Relaxation rate of a facilitated spin chain with a softened constraint

In equilibrium the sites of an infinite chain independently hold 0 or 1, with probabilities 1/5 and 4/5. Site i is redrawn at rate 1 if at least one of the sets {i − 1, i + 2}, {i + 1, i + 2} and {i − 2, i − 1, i + 1} holds only 1's, and at rate 1/10 otherwise. Bound the generator's gap Δ.

All bounds are rounded outwards (lower ones down, upper ones up). The percentage width comes from the printed bounds, as does the percentage after “at least”, which is rounded down.

Minus the generator is H = Σhᵢ, where hᵢ = g(1 − average over site i), and the rate g depends on the context, which is written with a dot for that site. Comparison with independent sites gives Δ ≥ 1/10.

On 2 free sites (in parentheses) between fixed ones, the nonzero blocks of H are
00(00,01,10,11)00 (and 2 more with this spectrum): [[8,−4,−4,0], [−1,5,0,−4], [−1,0,5,−4], [0,−1,−1,2]]/50, eigenvalues 0, 1/10 (×2), 1/5
00(00,01,10,11)01 (and 5 more with this spectrum): [[8,−4,−4,0], [−1,5,0,−4], [−1,0,41,−40], [0,−1,−10,11]]/50, characteristic polynomial x(10x − 1)(500x² − 600x + 91), eigenvalues 0, 1/10, (30 − √445)/50, (30 + √445)/50
00(00,01,10,11)11 (and 3 more with this spectrum): [[44,−40,−4,0], [−10,50,0,−40], [−1,0,41,−40], [0,−10,−10,20]]/50, characteristic polynomial x(x − 1)(50x² − 105x + 46), eigenvalues 0, (21 − √73)/20, 1, (21 + √73)/20
01(00,01,10,11)11 (and 1 more with this spectrum): [[8,−4,−4,0], [−1,5,0,−4], [−1,0,5,−4], [0,−1,−1,2]]/5, eigenvalues 0, 1 (×2), 2
11(00,01,10,11)01: [[8,−4,−4,0], [−1,41,0,−40], [−1,0,41,−40], [0,−10,−10,20]]/50, characteristic polynomial x(50x − 41)(50x² − 69x + 10), eigenvalues 0, 0.165, 41/50, 1.22

On 3 free sites, the slowest blocks of H are
00(000,001,010,011,100,101,110,111)00 (and 1 more with this spectrum): [[12,−4,−4,0,−4,0,0,0], [−1,9,0,−4,0,−4,0,0], [−1,0,9,−4,0,0,−4,0], [0,−1,−1,42,0,0,0,−40], [−1,0,0,0,9,−4,−4,0], [0,−1,0,0,−1,6,0,−4], [0,0,−1,0,−1,0,6,−4], [0,0,0,−10,0,−1,−1,12]]/50, characteristic polynomial x(10x − 1)²(5x − 1)²(6250x³ − 9375x² + 3275x − 312), eigenvalues 0, 1/10 (×2), 0.163, 1/5 (×2), 0.293, …
00(000,001,010,011,100,101,110,111)01 (and 2 more with this spectrum): [[12,−4,−4,0,−4,0,0,0], [−1,9,0,−4,0,−4,0,0], [−1,0,45,−40,0,0,−4,0], [0,−1,−10,51,0,0,0,−40], [−1,0,0,0,9,−4,−4,0], [0,−1,0,0,−1,6,0,−4], [0,0,−1,0,−1,0,42,−40], [0,0,0,−10,0,−1,−10,21]]/50, eigenvalues 0, 1/10, 0.177, (30 − √445)/50, 0.278, …

A short certificate, checked exactly, is M = 0.5{h₁,h₂} + 0.5{h₂,h₃} + {h₁,h₃} + ΣᵢΣ_P aᵢ(P) g(P) Pᵢ ≥ 0, where h = Σg(P) P, with one projector P for each context:
context | g | a₁, a₂, a₃ | g − Σa
00·00, 00·10, 01·00, 10·00 | 1/10 | −0.1, 0, 0 | 0.2
00·01 | 1/10 | 0, −0.1, 0 | 0.2
00·11 | 1 | 0.6, 0.16, 0.04 | 0.2
01·01 | 1 | 0.6, 0, 0.2 | 0.2
01·10 | 1/10 | −0.13, 0.01, 0.02 | 0.2
01·11 | 1 | 0.55, 0.05, 0.2 | 0.2
10·01 | 1/10 | −0.03, −0.05, −0.02 | 0.2
10·10 | 1/10 | −0.1, −0.6, 0.6 | 0.2
10·11 | 1 | 0.8, 0.2, −0.2 | 0.2
11·00 | 1/10 | −0.13, 0, 0.03 | 0.2
11·01 | 1 | 0.6, 0.1, 0.1 | 0.2
11·10 | 1 | 0.2, 0.17, 0.43 | 0.2
11·11 | 1 | 0.4, 0.1, 0.3 | 0.2
The anticommutators have total weight 1 at each distance up to 2, as in H², and farther terms commute and have products ≥ 0. So the translates of M add up to at most H² − 0.2H, and Δ ≥ 0.2.

Upper bounds. A test function Σₓe^(ikx)uₓ gives Δ ≤ f/S, its Dirichlet form over its variance, per site. Below, [w] is 1 where the string w occurs and 0 elsewhere. For u = [000] at k = 0, f sums probability × rate × |change|² over one direction of each move that contributes: 00(1→0)00 4/3125 × 1/50 × 9; 00(1→0)01 16/3125 × 1/50 × 4; 00(1→0)10 16/3125 × 1/50 × 1; 00(1→0)11 64/3125 × 1/5 × 1; 10(1→0)00 16/3125 × 1/50 × 4; 10(1→0)01 64/3125 × 1/50 × 1; 1(1→0)00 16/625 × 1/50 × 1. S is the Fourier sum of the covariances at all distances, and both come from unrounded values. The best few distinct bounds from each length of string, with k the best multiple of π/2 or π/3 for each u:
u | mean | covariance at distance 0, 1, … | k | S | f | Δ ≤
[0] | 1/5 | 4/25 | 0 | 4/25 | 0.1413 | 0.884
[00] | 1/25 | 24/625, 4/625 | 0 | 32/625 | 696/15625 | 87/100
[01] | 4/25 | 84/625, −16/625 | π | 116/625 | 0.1833 | 0.988
[000] | 1/125 | 124/15625, 24/15625, 4/15625 | 0 | 36/3125 | 482/78125 | 241/450
[101] | 16/125 | 0.112, −256/15625, 64/15625 | π | 2384/15625 | 10768/78125 | 673/745
[0000] | 1/625 | 0.00160, 0.000317, 24/390625, 4/390625 | 0 | 928/390625 | 2784/1953125 | 3/5
[00000] | 1/3125 | 0.000320, 0.0000639, 0.0000127, 2.46×10⁻⁶, … | 0 | 0.0004788 | 0.0003235 | 0.676
[000000] | 1/15625 | 0.0000640, 0.0000128, 2.56×10⁻⁶, 5.08×10⁻⁷, … | 0 | 0.0000959 | 0.0000724 | 0.755
Optimizing u on 2, 3, 7, 9 sites (2, 4, 64, 256 parameters, 0.4 s) gives Δ ≤ 0.794, 0.498, 0.431, 0.429 at k = 0.

Lower bounds. Let εₘ be the least nonzero level of m consecutive terms with the worst fixed boundary. Terms more than 2 apart commute, so their products are ≥ 0, and ‖h‖ ≤ 1. Squaring the block and adding its translates, as Knabe did, then gives Δ ≥ (mεₘ − 2²)/(m − 2), which no length below makes positive. More flexibly, a semidefinite program makes Σᵢⱼhᵢhⱼ/(m − |i − j|) − γΣhᵢ/m + Y⊗1 − 1⊗Y ≥ 0 on the block, where Y acts on the excited states of m − 1 terms, within each class of strings that they connect. Over all translates Y cancels and only distant products are missing, so H² ≥ γH and Δ ≥ γ.
m | largest matrix | εₘ ≥ | that boundary | unknowns in Y | γ | seconds
3 | 8 | 1/10 | 00…00 | 96 | 0.223 | 0.06
4 | 16 | 1/10 | 00…00 | 448 | 0.227 | 0.1
5 | 32 | 1/10 | 00…00 | 1920 | 0.370 | 3
6 | 64 | 1/10 | 00…00 | 7936 | 0.377 | 103
7 | 128 | 0.099999 | 00…00 | – | not run | 0.2
8 | 256 | 0.099999 | 00…00 | – | not run | 0.7

What mattered at m = 5. Each version of that inequality is limited by a worst block state (uncertified), whose products at distance 0, 1, … add up to about the best γ, in units of its energy. With Y = 0 it has ≈0, ≈0, ≈0, ≈0, 100% of its energy on successive terms (averaged over degenerate states), whereas Y forces equal shares.
version | % of its energy in the leading contexts | products by distance | γ
Y = 0 | 11·00: 64, 01·00: 16, 10·00: 16, 00·00: 4 | 0.1000, ≈0, ≈0, ≈0, ≈0 | 0.0999
no products beyond distance 2 | 01·10: 59, 00·10: 15, 01·00: 15, 00·00: 4, the rest: 7 | 0.152, −0.006, 0.081 | 0.226
full | 01·10: 39, 00·10: 15, 01·00: 14, 00·11: 10, the rest: 22 | 0.252, −0.028, 0.026, 0.008, 0.113 | 0.370

So 0.377 ≤ Δ ≤ 0.429, a width of 12% of the upper bound. The level ε₈ ≤ 0.100001, with ≈0, ≈0, ≈0, ≈0, ≈0, ≈0, ≈0, 100% of its energy on successive terms (averaged over its degenerate states), lies at least 73% below Δ: the ends put it inside the bulk gap.